Bounds on the width of the lowest band of a planar rotor in the potential −6 cos 2φ − 5 cos 3φ

A planar rotor has H = (n − g)² + V in units of its rotational constant, with V = −6 cos 2φ − 5 cos 3φ and n = −i d/dφ on functions of period 2π. A flux of g quanta threads its ring. V has a local minimum of −11.0 at φ = 0; local minima of −3.57 at φ ≈ ±2.40; a local maximum of −1.00 at φ = π; local maxima of 8.93 at φ ≈ ±1.23. Bound the width of the lowest band, Δ, which is the ground energy at g = ½ minus that at g = 0.

Bounds, including derived ones, are rounded outwards (lower ones down, upper ones up). The relative width of Δ's interval comes from the printed numbers.

Gauging g away makes ψ periodic at g = 0 and antiperiodic at g = ½. Let E₀ be the lowest periodic level, and E₊ and E₋ the lowest even and odd antiperiodic ones, so that Δ = min(E₊, E₋) − E₀. In z = cos φ, V = −20z³ − 12z² + 15z + 6. Each of these states has the sign of a known function G, so μₜ = ∫zᵗ Gψ dφ are moments of a positive measure (Handy and Bessis). Write (H − E)Gh = GR, with primes for d/dz. Then ∫GRψ = 0 for h = zᵗ is their recursion, and their Hankel minors are nonnegative.
For E₀, with G = 1 and μ₀ = 1:
  R = (z² − 1)h″ + zh′ + (−20z³ − 12z² + 15z + 6 − E)h
  −20μₜ₊₃ − 12μₜ₊₂ + 15μₜ₊₁ + [(t² + 6) − E]μₜ − t(t − 1)μₜ₋₂ = 0
  μ₃ = 0.3 − 0.05E + 0.75μ₁ − 0.6μ₂
  μ₄ = −0.18 + 0.03E − 0.1μ₁ − 0.05Eμ₁ + 1.11μ₂
  μ₅ = (466 − 111E + 1245μ₁ + 60Eμ₁ − 1232μ₂ − 100Eμ₂)/2000
  μ₂μ₄ − μ₃² = (−36 + 12E − E² − 180μ₁ + 30Eμ₁ + 72μ₂ − 12Eμ₂ − 225μ₁² + 320μ₁μ₂ − 20Eμ₁μ₂ + 300μ₂²)/400 ≥ 0
For E₊, with G = cos(φ/2) and μ₀ = 1:
  R = (z² − 1)h″ + (2z − 1)h′ + (−20z³ − 12z² + 15z + 6.25 − E)h
  −20μₜ₊₃ − 12μₜ₊₂ + 15μₜ₊₁ + [0.25(4t² + 4t + 25) − E]μₜ − tμₜ₋₁ − t(t − 1)μₜ₋₂ = 0
  μ₃ = (25 − 4E + 60μ₁ − 48μ₂)/80
  μ₄ = (−95 + 12E − 15μ₁ − 20Eμ₁ + 444μ₂)/400
  μ₅ = (2215 − 444E + 3880μ₁ + 240Eμ₁ − 4028μ₂ − 400Eμ₂)/8000
For E₋, with G = sin(φ/2) and μ₀ = 1:
  R = (z² − 1)h″ + (2z + 1)h′ + (−20z³ − 12z² + 15z + 6.25 − E)h
  −20μₜ₊₃ − 12μₜ₊₂ + 15μₜ₊₁ + [0.25(4t² + 4t + 25) − E]μₜ + tμₜ₋₁ − t(t − 1)μₜ₋₂ = 0
  μ₃ = (25 − 4E + 60μ₁ − 48μ₂)/80
  μ₄ = (−55 + 12E − 15μ₁ − 20Eμ₁ + 444μ₂)/400
  μ₅ = (1735 − 444E + 5480μ₁ + 240Eμ₁ − 4028μ₂ − 400Eμ₂)/8000

An h with R > 0 contradicts this, and so excludes E. For G = 1 and E = −5.5,
  h = −z⁷ + z⁵ − 0.6z⁴ − 0.7z³ + 0.5z² − 0.4z + 0.115
  h′ = −7z⁶ + 5z⁴ − 2.4z³ − 2.1z² + z − 0.4
  h″ = −42z⁵ + 20z³ − 7.2z² − 4.2z + 1
  R = 20z¹⁰ + 12z⁹ − 35z⁸ − 60.5z⁷ + 36.2z⁶ + 67.9z⁵ − 25z⁴ − 24.35z³ + 7.57z² + 0.925z + 0.3225
R is positive for −1 < z < 1, with minimum 0.0045 at z ≈ 0.965. Here h changes sign at z ≈ 0.355. Kept only where h < 0, so that hR < 0, the test function is a trial state of energy below E, so E₀ < −5.5.
For G = cos(φ/2) and E = −6,
  h = z⁵ − 2z³ + 2.4z² − 1.17z + 0.323
  h′ = 5z⁴ − 6z² + 4.8z − 1.17
  h″ = 20z³ − 12z + 4.8
  R = −20z⁸ − 12z⁷ + 55z⁶ + 18.25z⁵ − 40.4z⁴ − 24.92z³ + 28.374z² − 4.6275z + 0.32675
R is positive for −1 < z < 1, with minimum 0.0030 at z ≈ 0.796. As h > 0 too, the local energy E + R/h exceeds E, and E₊ > −6 (Barta).
The table has the best bounds found as more moments are used, each with an exactly checked h. Diagonalization guides the search for E.

moments up to | E₀ | E₊ | E₋ | Δ | seconds
z⁴ | [−10.6, 8.5] | [−10.4, 9.0] | [−9.4, 6.4] | ≤ 17 | 0.1
z⁶ | [−7.3, −0.2] | [−7.1, −3.8] | [−2.1, 0.5] | ≤ 3.5 | 0.1
z⁸ | [−6.04, −4.9] | [−5.93, −5.26] | [−1.53, −1.28] | ≤ 0.78 | 0.1
z¹⁰ | [−5.71, −5.53] | [−5.68, −5.570] | [−1.401, −1.378] | ≤ 0.14 | 0.2
z¹² | [−5.630, −5.608] | [−5.626, −5.614] | [−1.3874, −1.3839] | ≤ 0.016 | 0.2
z¹⁶ | [−5.61949, −5.61933] | [−5.619436, −5.619366] | [−1.385788, −1.385771] | ≤ 0.000124 | 0.3
z²⁰ | [−5.61940824, −5.61940777] | [−5.61939970, −5.61939949] | [−1.3857788626, −1.385778852] | [0.00000807, 0.00000875] | 0.4
z²⁴ | [−5.61940800416, −5.61940800338] | [−5.61939958977, −5.61939958946] | [−1.38577885803, −1.38577885800] | [0.00000841361, 0.00000841470] | 0.6

The last interval for Δ has a width of 1.3×10⁻⁴ times its midpoint. At g = ½ the ground state is even about φ = 0 in this gauge, and the first excitation energy lies in [4.23362073143, 4.23362073177].

The same method gives Δ as the moment of inertia is scaled, with V and the unit of energy kept. The factors 2 and 3 were not tried, as diagonalization gives too small a Δ there.

factor | Δ
0.5 | [0.003525294, 0.003525360]
1 | [0.00000841361, 0.00000841470]